An electron in a plane with charges 4 and −3 at a separation of 0.1: a moment bootstrap for the energy, and which identities to add

An electron moves in the xz plane around two fixed point charges on the z axis: A, of charge 4, at z = −0.05, and B, of charge −3, at z = 0.05. Its distances are a from A and b from B. E is the ground-state energy. In atomic units, without the constant Coulomb energy between A and B,
  H = −∇²/2 + V, with V = 3/b − 4/a.
A large variational calculation gives E ≈ −8.1562 (computed), and the continuum starts at 0. The task is to prove a lower bound without a basis set.

The configurations are |a − b| ≤ 0.1 ≤ a + b. Let c = (a² + b² − 0.01)/(2ab), the cosine of the angle between the directions to A and B. The lowest state is unique and has no nodes, so it is a function of a and b. With Δ = ∇²,
  |∇a|² = 1, |∇b|² = 1, ∇a·∇b = c, Δa = 1/a, Δb = 1/b.

Let ψ be the lowest state, ⟨X⟩ the mean of X with weight |ψ|², and g = ∇ ln ψ. For any function f, ⟨f(H − E)⟩ = 0, which after integrating by parts reads
  ⟨f|g|²/2 + f(V − E) − Δf/4⟩ = 0.
For any vector field Y, integrating by parts gives
  ⟨Y·g + div Y/2⟩ = 0,
where div(h∇v) = ∇h·∇v + hΔv. Here Y and ∇f must stay bounded near the charges, have no jumps, and grow at most like a power, so that no boundary term is left. The bootstrap keeps a few of these identities, forgets that they come from a wave function, and allows any probability distribution of the configuration and of g that satisfies them. The bound is the lowest energy of any allowed distribution. An identity that this distribution already satisfies can't improve it alone. One that it violates may not either, if other distributions tie with it. To prove a bound, add the identities with multipliers, so that f and Y become sums. Completing the square in g gives
  ⟨f(V − E) − Δf/4 + div Y/2 − |Y|²/(2f)⟩ ≤ 0, provided that f ≥ 0.
So if the function in these brackets is nowhere negative with E₀ in place of E, then (E − E₀)⟨f⟩ ≥ 0, and E ≥ E₀. “Proved” means that this was verified rigorously for all configurations by Bernstein subdivision. Proved bounds are rounded down, and the gaps and their percentages come from the bounds and E as printed. Limits are for ε → 0⁺, and a vanishing probability can still add to a mean that is large there. The distributions are rounded, so they meet even the kept identities only to within about 3% of their terms.

Each round scans a list of 30 simple identities for single additions, taking each f with its matching Y. It also looks for groups, by adding all the identities up to some degree and, if they gain, dropping the least useful in turn. It sets aside additions that gain too little, are numerically doubtful, or would bring more than 6 new identities or 17 in all. Of the rest it keeps the one with the largest estimate of ln(old gap/new gap)/(n + 1), even if another has a better bound. Here n is the number of identities added, and the gap is to the computed E. Any other additions shown are picked afterwards, and only if their bounds are worse and don't nearly tie. The tests on the distributions also come afterwards, and play no part in the choice.

Start with (1), (2) and (3):
  (1) f = 1: ⟨|g|²⟩/2 + 3⟨1/b⟩ − 4⟨1/a⟩ − E = 0.
  (2) Y = ∇a: ⟨∇a·g⟩ + ⟨1/a⟩/2 = 0.
  (3) Y = ∇b: ⟨∇b·g⟩ + ⟨1/b⟩/2 = 0.
With f = 1 and Y = 8.34∇a − 2∇b, E ≥ −20.1 is proved, which leaves a gap of 12 to the computed E.
The allowed distribution with the lowest energy is about this one (computed), which no wave function has:
  probability 0.72 at a = 1/ε, b = 1/ε + 0.1 (far away, on the axis, on the side of A), with g = −8.34∇a + 2∇b
  probability 0.28 at a = 0.019, b = 0.081 (between A and B, on the side of A), with g = −8.34∇a + 2∇b

Round 1. Some of the candidate identities, tested on this distribution with E = −20.1:
  (4) f = a²: ⟨a²|g|²⟩/2 − 1 + 3⟨a²/b⟩ − 4⟨a⟩ − E⟨a²⟩ = 0.
    Here the left side tends to +∞.
  (5) Y = a²∇a: ⟨a²∇a·g⟩ + 3⟨a⟩/2 = 0.
    Here the left side tends to −∞.
  (6) Y = a²∇b: ⟨a²∇b·g⟩ + ⟨a²/b⟩/2 + ⟨ac⟩ = 0.
    Here the left side tends to −∞.
  (7) f = b: ⟨b|g|²⟩/2 − ⟨1/b⟩/4 + 3 − 4⟨b/a⟩ − E⟨b⟩ = 0.
    Here the left side tends to +∞.
Adding identities to those kept so far would give (computed):
  (4), (5) and (6): E ≥ −13.1
  (7): E ≥ −11.8
Keep (7). With f = 1 + 1.5b and Y = 9.5∇a − 1.5∇b, E ≥ −11.9 is proved, which leaves a gap of 3.7.
The allowed distribution with the lowest energy is about this one (computed), which no wave function has:
  probability 0.82 at a = 0.13, b = 0.23 (on the axis, on the side of A), with g = −7.06∇a + 1.1∇b
  probability 0.18 at a = 0.026, b = 0.074 (between A and B, on the side of A), with g = −8.55∇a + 1.4∇b

Round 2. Some of the candidate identities, tested on this distribution with E = −11.9:
  (8) Y = b∇a: ⟨b∇a·g⟩ + ⟨b/a⟩/2 + ⟨c⟩/2 = 0.
    Here the left side is −1.26 + 0.98 + 0.32 ≈ 0.04.
  (9) Y = a∇b: ⟨a∇b·g⟩ + ⟨a/b⟩/2 + ⟨c⟩/2 = 0.
    Here the left side is −0.589 + 0.263 + 0.320 ≈ −0.006.
  (10) f = a: ⟨a|g|²⟩/2 − ⟨1/a⟩/4 − 4 + 3⟨a/b⟩ − E⟨a⟩ = 0.
    Here the left side is 2.12 − 3.31 − 4.00 + 1.58 + 1.32 ≈ −2.29.
Adding identities to those kept so far would give (computed):
  (8): E ≥ −11.6
  (9): no gain (meaning under about 1% of what is left to gain)
  (8), (9) and (10): E ≥ −10.1
Keep (8), (9) and (10). Leaving one of them out would give, for example (computed):
  (8) and (9) alone: E ≥ −11.2
  (8) and (10) alone: E ≥ −10.4
With f = 1 − 1.2a + 5.3b and Y = (9.64 + 20b)∇a + (−0.73 − 6a)∇b, E ≥ −10.11 is proved, which leaves a gap of 2.0.
The allowed distribution with the lowest energy is about this one (computed), which no wave function has:
  probability 0.7 at a = 0.179, b = 0.203 (on the side of A), with g = −7.36∇a + 0.97∇b
  probability 0.16 at a = 0.133, b = 0.233 (on the axis, on the side of A), with g = −6.89∇a + 0.74∇b
  probability 0.14 at a = 0.049, b = 0.051 (between A and B, on the side of A), with g = −8.8∇a + 0.85∇b
  probability 5.7ε at a = ε, b = 0.1 + ε (at A), with g = −7.61∇a + 0.48∇b

Round 3. Some of the candidate identities, tested on this distribution with E = −10.11:
  (4) as above.
    Here the left side is 0.55 − 1.00 + 0.39 − 0.61 + 0.26 ≈ −0.41.
  (5) as above.
    Here the left side is −0.167 + 0.230 ≈ 0.063.
  (6) as above.
    Here the left side is −0.136 + 0.065 + 0.123 ≈ 0.052.
  (11) f = b²: ⟨b²|g|²⟩/2 − 1 − 4⟨b²/a⟩ + 3⟨b⟩ − E⟨b²⟩ = 0.
    Here the left side is 0.80 − 1.00 − 1.16 + 0.56 + 0.38 ≈ −0.42.
  (12) f = ab: ⟨ab|g|²⟩/2 − ⟨a/b⟩/4 − ⟨b/a⟩/4 + 3⟨a⟩ − 4⟨b⟩ − ⟨c⟩/2 − E⟨ab⟩ = 0.
    Here the left side is 0.653 − 0.211 − 0.447 + 0.460 − 0.746 − 0.315 + 0.311 ≈ −0.295.
  (13) Y = a∇a: ⟨a∇a·g⟩ + 1 = 0.
    Here the left side is −1.01 + 1.00 ≈ −0.01.
  (14) Y = ab∇a: ⟨ab∇a·g⟩ + ⟨b⟩ + ⟨ac⟩/2 = 0.
    Here the left side is −0.200 + 0.187 + 0.062 ≈ 0.049.
  (15) Y = ab∇b: ⟨ab∇b·g⟩ + ⟨a⟩ + ⟨bc⟩/2 = 0.
    Here the left side is −0.165 + 0.153 + 0.077 ≈ 0.065.
Adding identities to those kept so far would give (computed):
  (4), (5) and (6): E ≥ −9.91
  (13): no gain
  (4), (11) and (12): E ≥ −9.55
  (12), (14) and (15): E ≥ −9.94
Keep (4), (11) and (12). Leaving one of them out would give, for example (computed):
  (11) and (12) alone: E ≥ −9.82
  (4) and (11) alone: no gain
With f = 1 − a + 3.3b − 6a² + 10ab − 4b² and Y = (8.65 + 17b)∇a + (−1.42 − 11a)∇b, E ≥ −9.6 is proved, which leaves a gap of 1.4.

Round 4. Some of the candidate identities:
  (16) f = ab²: ⟨ab²|g|²⟩/2 − ⟨a⟩ − ⟨b²/a⟩/4 + 3⟨ab⟩ − 4⟨b²⟩ − ⟨bc⟩ − E⟨ab²⟩ = 0.
  (17) Y = ab²∇a: ⟨ab²∇a·g⟩ + ⟨b²⟩ + ⟨abc⟩ = 0.
  (18) Y = ab²∇b: ⟨ab²∇b·g⟩ + 3⟨ab⟩/2 + ⟨b²c⟩/2 = 0.
Adding identities to those kept so far would give (computed):
  (16), (17) and (18): E ≥ −8.70
  (6): no gain
  (13): E ≥ −9.43
Keep (16), (17) and (18). Leaving one of them out would give, for example (computed):
  (16) and (18) alone: E ≥ −8.73
With f = 1 − 0.1a + 2.77b − 8a² + 9ab − 9.8b² + 9ab² and Y = (9.467 + 4.2b + 20ab²)∇a + (−1.886 − 13a − 2ab²)∇b, E ≥ −8.73 is proved, which leaves a gap of 0.57.
One more round was tried, but did not end in a better proved bound.

With 13 identities, the gap is 4.8% of the first one, and 7.0% of the binding energy.